Stretching zero-point energy of dichlorophosphine

Consider the 3 bonds of dichlorophosphine (SMILES ClPCl), leaving out all other motion: 1 and 2 are P–Cl (2.075 Å, a = 1.56 Å⁻¹); 3 is P–H (1.419 Å, a = 1.66 Å⁻¹). With Δrᵢ a bond's extension and aᵢ its Morse parameter, let xᵢ = aᵢΔrᵢ ∈ ℝ, pᵢ = −i∂/∂xᵢ and yᵢ = 1 − exp(−xᵢ). Wilson's kinetic matrix and B3LYP/def2-TZVPP force constants, rounded and without couplings under 0.4%, give symmetric matrices g and f. In cm⁻¹, H = p·gp + y·fy, with

p·gp = 2.5(p₁² + p₂²) + 47.6p₃² − 0.61p₁p₂ − 0.23(p₁p₃ + p₂p₃),
y·fy = 24700(y₁² + y₂²) + 29300y₃² + 5300y₁y₂ + 240(y₁y₃ + y₂y₃).

Bound its lowest eigenvalue E. All claims are about this model, not about experiment.

Bounds, including any figure marked "at least", are rounded outwards (lower ones down, upper ones up); within lower bounds, ε (even if exact) and d·η/2 are rounded up, and the bonds' energies down, while the full N is shrunk slightly. The percentages below come from the printed numbers.

Uncoupled, each bond would be a Morse oscillator with energy √(gᵢᵢfᵢᵢ) − gᵢᵢ/4, in all 2·247.870 + 1169.066 = 1664.806. Since |2gᵢⱼpᵢpⱼ| ≤ ε(gᵢᵢpᵢ² + gⱼⱼpⱼ²) for ε = |gᵢⱼ|/√(gᵢᵢgⱼⱼ), and likewise for f, paying for the cross terms leaves the shares (0.866, 0.866, 0.978) of the gᵢᵢ and (0.887, 0.887, 0.99) of the fᵢᵢ. So E ≥ 2·217.24 + 1150.41 = 1584.89, and with one quantum in bond 1 the next level is at least 2016.15.

Completing a square with any vector field F(x) gives p·gp ≥ div F − F·g⁻¹F. Take F = N(y − η) for a matrix N with diagonal d, so that div F = Σdᵢ(1 − yᵢ), and put η = f⁻¹d/2. What remains is a quadratic form, and

E ≥ tr N − d·η/2 whenever f − Nᵀg⁻¹N ⪰ 0.

For N = diag(243.1, 243.1, 1177.1) that matrix has the pivots 700, 588, 2.75, and E ≥ 1663.3 − 12.87. The choice N = √(gf) makes the matrix vanish. Its trace is half the sum of the harmonic frequencies 490.0, 497.4, 2361.9, which before their rounding is at least 1674.6309. It has d = (246.84, 246.84, 1180.96) and η = (0.00442, 0.00442, 0.0201), whose unrounded values give d·η/2 ≤ 12.9706. A rounded version that passes the test exactly is N = [246.83, −1.86, −2.18; −1.86, 246.83, −2.18; 1.8, 1.8, 1180.95], which gives 1661.639.

From above, take the product of exp(−bᵢ(1 − mᵢ)xᵢ + bᵢyᵢ), with b = (99.4, 99.4, 24.81) and means ⟨y⟩ = m = (0.00445, 0.00445, 0.0201). Its energy is 826.00 (kinetic) + 826.00 (variances) + 12.96 (m·fm). Ritz's method multiplies it by polynomials in y. Each distance below is to the best opposite bound, 1661.666671 or 1661.666721, relative to the anharmonic correction 12.9706.

method | bound | distance | time
N diagonal | ≥ 1650.43 | 87% | 20 ms
N full (9 entries) | ≥ 1661.6603 | 0.050% | 4 ms
degree 0 (1 function) | ≤ 1665.0 | 26% | 20 ms
degree 2 (10 functions) | ≤ 1661.701 | 0.26% | 20 ms
degree 4 (35 functions) | ≤ 1661.66720 | 0.0041% | 20 ms
degree 6 (84 functions) | ≤ 1661.666721 | 0.00039% | 20 ms

Temple's inequality, with the variance 0.01750 at degree 6 and the next level's bound 2016.15, gives E ≥ 1661.666671. That beats the full N. So 1661.666671 ≤ E ≤ 1661.666721 for dichlorophosphine, and the uncoupled value is too high by at least 3.1.

Forcing some entries of N to zero, and maximizing its trace again, shows what the 2 kinds of pair with the largest |NᵢⱼNⱼᵢ| are worth; the loss is the fall in the lower bound. Couplings are relative to the geometric mean of the diagonal, and the correlation of the y's is the Ritz state's.

pairs | bonds | in g | in f | correlation | loss
(1,3) (2,3) | P–Cl, P–H | −0.011 | 0.004 | −0.006 | 5.3
(1,2) | P–Cl, P–Cl | −0.122 | 0.107 | −0.114 | 3.7

For other masses, recalculate the full N, and the Ritz value at degree 6 with b and m adapted to the new g. A deuteron on bond 3 makes g₃₃ = 24.57 and 1334.8835 ≤ E ≤ 1334.8899.

Gaps and ratios use the printed bounds unless stated. Intermediate decimals and uncertified values are each rounded from full precision. The final lower bound is from Temple's inequality. The rounded N that is printed proves less.